Band minimum with Rashba spin–orbit coupling, in a rectangular lattice with plane group pg

A spin-½ particle in the infinite plane has H = p² + 0.8 p₁σy − 0.8 p₂σx + V, where p₁ and p₂ are the components of −i∇ along ∇x and across it (on the side of ∇y), and

V = −0.8 C₁ + 0.8 C₂ + 0.6 C₃ − 0.5 C₄
C₁ = cos x
C₂ = sin x sin y
C₃ = sin x cos y
C₄ = sin 2x sin y

The coordinates are the phases bᵢ·r of the cell's reciprocal basis, so ∇² = ∂x² + 1.5∂y², with energies in units of ħ²b₁²/2m. Reciprocal vectors G = (h, j) have integer entries, and |G|² = h² + 1.5j². Bound its least energy E₁ over all Bloch vectors.

Bounds are rounded outwards (lower ones down, upper ones up), and squared distances are rounded up. Percentages come from the printed numbers.

Term by term V ≥ −(0.8×1 + 0.8×1 + 0.6×1 + 0.5×1) = −2.7, and subdividing the cell proves V ≥ v = −1.01. First bound E₀, the least energy of p² + V, whose eigenfunction is positive and so fully symmetric.

function | t = p² | mean square
f₁ = 1 | 0 | 1
f₂ = cos x | 1 | 1/2
f₃ = sin x sin y | 2.5 | 1/4
f₄ = sin x cos y | 2.5 | 1/4
f₅ = cos 2x | 4 | 1/2
f₆ = sin 2x sin y | 5.5 | 1/4
f₇ = sin 2x cos y | 5.5 | 1/4
f₈ = sin 3x sin y | 10.5 | 1/4

C₁f₁ = f₂
C₂f₁ = f₃
C₃f₁ = f₄
C₄f₁ = f₆
Vf₁ = −0.8 f₂ + 0.8 f₃ + 0.6 f₄ − 0.5 f₆
C₁f₂ = (1/2) f₁ + (1/2) f₅
C₂f₂ = (1/2) f₆
C₃f₂ = (1/2) f₇
C₄f₂ = (1/2) f₃ + (1/2) f₈
Vf₂ = −0.4 f₁ − 0.25 f₃ − 0.4 f₅ + 0.4 f₆ + 0.3 f₇ − 0.25 f₈

Orthogonal to f₁ and f₂, p² + V ≥ t + v ≥ 2.5 − 1.01 = 1.49. So E = −0.357 is a lower bound if the Schur complement of p² + V − E on f₁ and f₂ is nonnegative. Each other function lowers that by at most the product of its couplings over t + v − E, which leaves [[a, b], [b, c]], with
a = 0.357 − 0.25/1.847 − 0.0625/4.847 ≥ 0.2087
c = 0.6785 − 0.015625/1.847 − 0.08/3.347 − 0.0625/4.847 − 0.015625/9.847 ≥ 0.6316
|b| = |−0.4 + 0.05/1.847 + 0.05/4.847| ≤ 0.3627
As a > 0 and ac ≥ b², E₀ ≥ −0.357. From above, f₁ + u f₂ has energy (−0.8 u + 0.5 u²)/(1 + 0.5 u²), and u = 0.64 gives E₀ ≤ −0.254. More functions give −0.3204 ≤ E₀ ≤ −0.3203.

Without V the least energy is min [p² − 0.8 |p|] = −0.16, so E₁ ≥ −1.170. Multiplying the minimizing spinor plane wave by that eigenfunction gives E₁ ≤ E₀ − 0.16 ≤ −0.480. Completing squares, H = (p₁ + 0.4σy)² + (p₂ − 0.4σx)² − 0.32 + V. A gauge field, even a matrix one, can't bring the kinetic energy below that of the spinor's modulus, so this diamagnetic inequality gives E₁ ≥ E₀ − 0.32 ≥ −0.641. Or give a share s of p² to the spin terms and the rest to V, and add the two parts' least energies. These rows include the best of s = 0.1, 0.2, …, 0.9:

s | spin part ≥ | lattice part ≥ | E₁ ≥
0.4 | −0.400 | −0.426 | −0.826
0.6 | −0.267 | −0.505 | −0.772
0.8 | −0.200 | −0.619 | −0.819

V's symmetries, with the spin turned to match, and time reversal leave 1/4 of the zone, a quadrilateral with corners Γ = (0, 0), X = (1/2, 0), Y = (0, 1/2) and S = (1/2, 1/2). Keep 82 spinor waves, and use H ≥ p² − 0.8 |p| − 1.01 on the rest, with |p| ≥ |G| − max |k|, in a Schur complement at energy 0.7, to get a lower matrix. Cut the domain into cells, and let μ be the lower matrix's least eigenvalue at k, which is at most the lowest band there. For any point c, μ − |k − c|² is concave in k, so its least value at the corners bounds the whole cell. With rounded entries, eight triangles give E₁ ≥ −0.580:

corners | μ there | c | squared distance to c | least difference
Γ, (0, 1/4), (1/4, 1/4) | −0.446, −0.553, −0.559 | (0.14, 0.25) | 0.114, 0.020, 0.013 | −0.573
Γ, X, (1/4, 1/4) | −0.446, −0.487, −0.559 | (0.29, 0.17) | 0.128, 0.088, 0.012 | −0.575
(0, 1/4), Y, (1/4, 1/4) | −0.553, −0.501, −0.559 | (0.14, 0.31) | 0.025, 0.074, 0.018 | −0.578
(1/4, 1/4), Y, (1/4, 1/2) | −0.559, −0.501, −0.497 | (0.17, 0.33) | 0.016, 0.073, 0.050 | −0.575
(1/4, 1/4), (1/4, 1/2), S | −0.559, −0.497, −0.493 | (0.32, 0.32) | 0.013, 0.054, 0.081 | −0.574
(1/4, 1/4), X, (1/2, 1/4) | −0.559, −0.487, −0.565 | (0.39, 0.23) | 0.021, 0.092, 0.013 | −0.580
(1/4, 1/4), (1/2, 1/4), (3/8, 3/8) | −0.559, −0.565, −0.549 | (0.39, 0.25) | 0.020, 0.013, 0.024 | −0.579
(3/8, 3/8), (1/2, 1/4), S | −0.549, −0.565, −0.493 | (0.46, 0.29) | 0.019, 0.004, 0.068 | −0.569

Ritz's value at (1/2, 17/64), found by the bisection below, gives E₁ ≤ −0.56426. The slack is the distance to the best upper bound, as a share of E₀ − E₁ ≈ 0.244. Now bisect the worst cell repeatedly, each half keeping its parent's bound if that is better. Here the corner values and distances aren't rounded.

method | E₁ ≥ | slack | time
diamagnetic | −0.641 | 31% | –
sharing, s = 0.6 | −0.772 | 85% | –
two triangles | −0.628 | 26% | 10 ms
eight triangles | −0.578 | 5.6% | 64 ms
30 triangles | −0.5654 | 0.47% | 0.3 s
120 triangles | −0.56443 | 0.070% | 1.0 s

So −0.56443 ≤ E₁ ≤ −0.56426. At Γ the band is at least −0.446, so the minimum isn't there. The spin terms gain between 1.52 and 1.53 times what they do without V. At other couplings:

spin–orbit terms times | E₀ − E₁ | without V | a near-best k
0.5 | [0.061, 0.062] | 0.040 | (0.002, 0.16)
1 | [0.243, 0.245] | 0.160 | (0.50, 0.27)
1.5 | [0.514, 0.515] | 0.360 | (0.50, 0.38)